Bounds on the spin states of a ligand-bridged pair of ions of spin 1/2 and 1, with a hole

The cluster has four orbitals and four electrons, with model parameters in eV:
- ion A: orbital d₁ at ε = −1; U = 5
- ligand L: orbital p at ε = 0; no interaction
- ion B: orbitals d₁ and d₂ at ε = −4.4; U = 5, J = 0.8
Each atom has Σ εᵢnᵢ + U Σ nᵢ↑nᵢ↓, plus Kanamori's (U − 5J/2)nᵢnⱼ − 2J Sᵢ·Sⱼ + J(c†ᵢ↑c†ᵢ↓cⱼ↓cⱼ↑ + h.c.) for each pair of its orbitals. The hopping −t Σσ (c†ᵢσ cⱼσ + h.c.) has t = 1.2 for A(d₁)–L(p) and B(d₁)–L(p).

E(S) is this finite model's lowest energy with total spin S, measured from −7.2 eV, the rounded minimum without hopping. Which spin is lowest, and how much of the Hilbert space does a proof need?

Bounds are rounded outwards (lower ones down, upper ones up, after a tiny safety margin that can shift even round values). Differences and percentages come from the printed numbers.

Write n(s) for an atom with n electrons and spin s. The atomic multiplets used below are
- A: 0(0) at 0; 1(1/2) at −1; 2(0) at 3
- L: 0 for any filling
- B: 1(1/2) at −4.4; 2(1) at −6.2; 2(0) at −4.6; 3(1/2) at −2.2

Sort the states of spin S into classes by the multiplet on each atom. If a state's parts have lengths xₖ, then ⟨H⟩ ≥ Σ fₖxₖ² − 2Σ τₖₗxₖxₗ, where fₖ is class k's atomic energy and τₖₗ, for l < k, is the norm of the hopping between two classes. So this comparison matrix's lowest eigenvalue bounds E(S) from below. H also conserves the parity of the electron count in each of {A(d₁), L(p), B(d₁)} and B(d₂), so each parity sector can have its own matrix, and E(S) is at least the least of their bounds. Numerically a lowest state lies in (odd, odd) for S = 0, 1 and 2. There the matrix has eight classes for S = 0, eight classes for S = 1 and one class for S = 2.

class | A L B | f | τ to earlier rows, S = 0 | τ to earlier rows, S = 1 | τ to earlier rows, S = 2 | x² at the bound, S = 1 | true weight
1 | 1(1/2) 1(1/2) 2(1) | 0 | – | – | – | 0.600 | 0.607
2 | 0(0) 2(0) 2(1) | 1 | no such state | 1.70 to 1 | no such state | 0.178 | 0.194
3 | 1(1/2) 1(1/2) 2(0) | 1.6 | – | – | no such state | 0.012 | 0.012
4 | 1(1/2) 2(0) 1(1/2) | 1.8 | 1.47 to 1, 0.849 to 3 | 1.47 to 1, 0.849 to 3 | no such state | 0.100 | 0.085
5 | 0(0) 2(0) 2(0) | 2.6 | 1.70 to 3 | no such state | no such state | – | –
6 | 1(1/2) 0(0) 3(1/2) | 4 | 1.47 to 1, 0.849 to 3 | 1.47 to 1, 0.849 to 3 | no such state | 0.045 | 0.037
7 | 2(0) 0(0) 2(1) | 4 | no such state | 1.70 to 1 | no such state | 0.048 | 0.048
8 | 0(0) 1(1/2) 3(1/2) | 5 | 1.20 to 5, 1.20 to 6 | 1.20 to 2, 1.20 to 6 | no such state | 0.011 | 0.011
9 | 2(0) 0(0) 2(0) | 5.6 | 1.70 to 3 | no such state | no such state | – | –
10 | 2(0) 1(1/2) 1(1/2) | 5.8 | 1.20 to 4, 1.20 to 9 | 1.20 to 4, 1.20 to 7 | no such state | 0.006 | 0.006

With their entries unrounded, the matrices' lowest eigenvalues are at least −1.458, −2.407 and −0.001. Next, keep all states below a cut in f. Alone they give an upper bound. Keeping their coupling to the rest, whose own block is replaced by floors from its comparison matrix, gives a lower bound. For S = 1 the cuts keep 2, 7 and 15 of 15 states. The last row is a verified diagonalization, and the others took 0.1 s in all.

method | E(0) | E(1) | E(2)
classes by charge alone | ≥ −2.332 | ≥ −2.547 | ≥ −0.001
classes by multiplet | ≥ −1.586 | ≥ −2.444 | ≥ −0.001
classes by multiplet and parity | ≥ −1.458 | ≥ −2.407 | ≥ −0.001
cut at 1 eV | [−1.458, 0.001] | [−2.407, 0.001] | [−0.001, 0.001]
cut at 3 eV | [−1.458, −0.933] | [−2.099, −1.496] | [−0.001, 0.001]
cut at 6 eV | [−1.458, −1.457] | [−2.099, −2.098] | [−0.001, 0.001]
all states | [−1.4576, −1.4575] | [−2.0981, −2.0980] | [−0.0001, 0.0001]

For S = 1 the multiplet bound in the sector shown misses the last row's upper end by 0.309 eV, or 15% of |E(1)|, which measures the gain from hopping. Making the true state's couplings between classes all negative changes nothing, so the slack comes from its parts not attaining the norms and floors. The ground state is a triplet, and the singlet is 640.4 to 640.6 meV higher. Given its upper bound, the rows down to classes by multiplet already exclude the other spins shown.

With every hopping scaled, the bound by multiplet and parity and a numerical eigenvector give these brackets.

factor | E(0) | E(1) | E(2) | width/|E(1)|
0.25 | [−0.10674, −0.10673] | [−0.285, −0.238] | [−0.00001, 0.00001] | 20%
0.5 | [−0.40849, −0.40848] | [−0.889, −0.758] | [−0.00001, 0.00001] | 17%
1.5 | [−2.85621, −2.85620] | [−4.084, −3.603] | [−0.00001, 0.00001] | 13%
2 | [−4.39801, −4.39800] | [−5.827, −5.183] | [−0.00001, 0.00001] | 12%